Moment hierarchy for the spin-1/2 Heisenberg model on a 1/4-depleted body-centred cubic lattice, J = (1, 1)

Spins 1/2 sit on an infinite body-centred cubic lattice with 1/4 of its sites removed. Its 3D cell has six sites (A1, A2, B1, B2, C1, C2), and B1(1,0,0) is B1 shifted by (1,0,0) cells. Each cell's 16 bonds form two symmetry classes:
class 1, J₁ = 1: A1–B1, A1–B1(1,0,0), A1–B2, A1–B2(−1,0,0), A2–B1(0,0,1), A2–B1(1,0,1), A2–B2(0,1,1), A2–B2(−1,1,1) (making sheets)
class 2, J₂ = 1: A1–C1, A1–C1(1,0,0), A1–C2, A1–C2(−1,0,0), A2–C1, A2–C1(1,0,0), A2–C2, A2–C2(−1,0,0) (making one-dimensional strands)
H = Σ J Sᵢ·Sⱼ counts each bond once, with ħ = 1. Bound the ground-state energy per site, e.

Bounds and proved ranges are rounded outwards (lower ends down, upper ends up), and a tiny safety margin can shift even round values. Gaps and percentages come from the printed numbers.

Let c₁, c₂ be the means of ⟨S·S⟩ over each class. Then e = (4/3)c₁ + (4/3)c₂. Squares give a first bound. Their four-spin terms cancel by S×S = iS, and an unbonded pair is given its extreme S·S.
Let S be A1's spin, and L₁ the sum over B1, B1(1,0,0), B2, B2(−1,0,0) and L₂ the sum over C1, C1(1,0,0), C2, C2(−1,0,0). For U = −5S − 0.5 L₁ − 0.5 L₂ + iS×(L₁ + L₂) and V = 2.5 + S·(L₁ + L₂),
  0 ≤ U†·U + V² = 25 + 18S·L₁ + 18S·L₂ + L₁² + 2L₁·L₂ + L₂².
On average S·L₁ = 4c₁, S·L₂ = 4c₂, L₁² ≤ 6, L₁·L₂ ≤ 4 and L₂² ≤ 6, so 72c₁ + 72c₂ ≥ −45.
Multiplying by 1/54 gives e ≥ −0.8334.

Any state bounds e from above. These repeat a unit along the given cell vectors, perhaps with commuting or disjoint gates on top, so that interval arithmetic can evaluate them on the infinite lattice.
optimized unit | repeated by | e ≤
six unentangled spins | (1,0,0) (0,1,0) (0,0,1) | −0.6666
six spins with 16 commuting gates exp(−iθSᶻSᶻ), one a bond, in local axes | (1,0,0) (0,1,0) (0,0,1) | −0.7866
one 12-site cluster | (2,0,0) (1,0,−1) (0,1,0) | −0.7508
one 12-site cluster joined by three 4-site gates | (2,0,0) (1,0,−1) (0,1,0) | −0.7858

The matrix ⟨P†Q⟩ over any list of operators is positive semidefinite in every state. A ground state averaged over symmetries keeps its energy, so entries can be equated under translations and 8 point operations, and many vanish or coincide by spin symmetries and time reversal. Optimizing over the remaining entries, or moments, is a semidefinite program, whose dual certificate is verified in interval arithmetic. Lists are centred on A1, B1 and C1, with 1 included, and reach is the sum of an operator's sites' distances from the centre, in bonds. For example, with A1, B1, C1 as sites 0 to 2, the matrix's real part, summed over components, includes
P \ Q | S₀ | S₁ | S₂ | iS₀×S₁ | iS₀×S₂
S₀ | 3/4 | c₁ | c₂ | −c₁ | −c₂
S₁ | c₁ | 3/4 | ⟨S₁·S₂⟩ | c₁ | 0
S₂ | c₂ | ⟨S₁·S₂⟩ | 3/4 | 0 | c₂
iS₀×S₁ | −c₁ | c₁ | 0 | 3/8 − (1/2)c₁ | (1/2)⟨S₁·S₂⟩
iS₀×S₂ | −c₂ | 0 | c₂ | (1/2)⟨S₁·S₂⟩ | 3/8 − (1/2)c₂

rung | operators added (how many at each centre) | moments | e ≥ | relative gap to −0.7866 | uncertified c₁, c₂ | seconds
1 | Sᵢ to reach 1 (9+5+5) | 17 | −2.0001 | 154% | −0.75, −0.75 | <0.1
2 | Sᵢ to reach 2 (20+25+22) | 66 | −2.0001 | 154% | −0.75, −0.75 | <0.1
3 | Sᵢ·Sⱼ on bonds to reach 1 (8+4+4) | 66 | −1.2411 | 58% | −0.47, −0.47 | <0.1
4 | Sᵢ×Sⱼ on bonds to reach 3 (32+32+32) | 332 | −0.8768 | 11% | −0.33, −0.33 | 0.1
5 | rank-2 SᵢSⱼ on bonds to reach 1 (8+4+4) | 332 | −0.8768 | 11% | −0.33, −0.33 | 0.2
6 | products of spins two steps apart to reach 2 (117+78+69) | 1225 | −0.8170 | 3.9% | −0.30, −0.31 | 1
7 | three-spin products to reach 2 (112+24+24) | 1225 | −0.8164 | 3.8% | −0.30, −0.31 | 2
8 | Sᵢ to reach 3 (60+45+42); Sᵢ·Sⱼ on bonds to reach 5 (96+84+72); rank-2 SᵢSⱼ on bonds to reach 3 (32+32+32); three-spin products to reach 3 (208+136+136) | 3989 | −0.8112 | 3.1% | −0.30, −0.31 | 22
Rank 2 is the symmetric traceless part of the tensor product, and pairs two steps apart get all three products. Three-spin products live on connected triples, as Sᵢ(Sⱼ·Sₖ) and Sᵢ·(Sⱼ×Sₖ). The levels of an eight-arm star require 4c₁ + 4c₂ ≥ −2.5, but rungs 1, 2, 3, 4 and 5 have −6.00, −6.00, −3.76, −2.64 and −2.64. Rung 6 has −2.44.

Starting from rung 7's −0.8164, each group of operators is either dropped or extended by one shell, and the extensions' gains were used to choose rung 8:
operators | e ≥ if dropped | next reach (how many) | moments | e ≥ if extended
Sᵢ | −0.8301 | 3 (60+45+42) | 1972 | −0.8140
Sᵢ·Sⱼ on bonds | −0.8164 | 3 (32+32+32) | 1553 | −0.8162
Sᵢ×Sⱼ on bonds | −0.8301 | 5 (96+84+72) | 3141 | −0.8135
rank-2 SᵢSⱼ on bonds | −0.8164 | 3 (32+32+32) | 1553 | −0.8164
products of spins two steps apart | −0.8281 | not run | – | –
three-spin products | −0.8170 | 3 (208+136+136) | 1553 | −0.8117
Of the extensions that were run, that of three-spin products gains most, 0.0047 or 16% of that rung's gap. Adding Sᵢ·Sⱼ on bonds gained 0.759 at first, but none of that is lost by dropping them now.

Rung 8 raises the −0.8334 worked out above to −0.8112, with a separate certificate that isn't printed. So −0.8112 ≤ e ≤ −0.7866, which is 0.1200 to 0.1446 below the unentangled state's −0.6666. Quantum Monte Carlo on 960 sites at temperature 1/40 gives an uncertified −0.8018 ± 0.0001, 38% of the way from the lower bound to the upper. Minimizing and maximizing a mean under rung 7 and e ≤ −0.7866 bounds it too.
symmetry-averaged mean | rung 8, uncertified | best trial state | proved range
c₁ | −0.302 | −0.295 | −0.334 to −0.250
c₂ | −0.307 | −0.295 | −0.340 to −0.255
S·S on A1–A2 (2 steps) | 0.222 | not run | ≥ 0.077
S·S on A1–A1(1,0,0) (2 steps) | 0.220 | not run | ≥ 0.124
S·S on A1–B1(−1,0,0) (3 steps) | −0.212 | not run | −0.316 to −0.056
S·S on A1–B1(0,−1,0) (3 steps) | −0.213 | not run | −0.316 to 0.040
S·S on A1–A1(0,1,0) (4 steps) | 0.214 | not run | not run

At other values of J₂, rung 7 and a state with commuting gates, its repeating unit and angles chosen afresh for each row, give these bounds, beside the rung's uncertified means:
J₂ | e ≥ | e ≤ | relative gap | c₁ | c₂ | S·S on A1–A2
0.25 | −0.5318 | −0.5059 | 5.1% | −0.34 | −0.24 | 0.13
0.5 | −0.6187 | −0.5951 | 4.0% | −0.32 | −0.28 | 0.18
0.75 | −0.7152 | −0.6894 | 3.7% | −0.31 | −0.30 | 0.21
1.25 | −0.9204 | −0.8858 | 3.9% | −0.30 | −0.32 | 0.22
1.5 | −1.0265 | −0.9864 | 4.1% | −0.29 | −0.32 | 0.23
2 | −1.2436 | −1.1903 | 4.5% | −0.27 | −0.33 | 0.24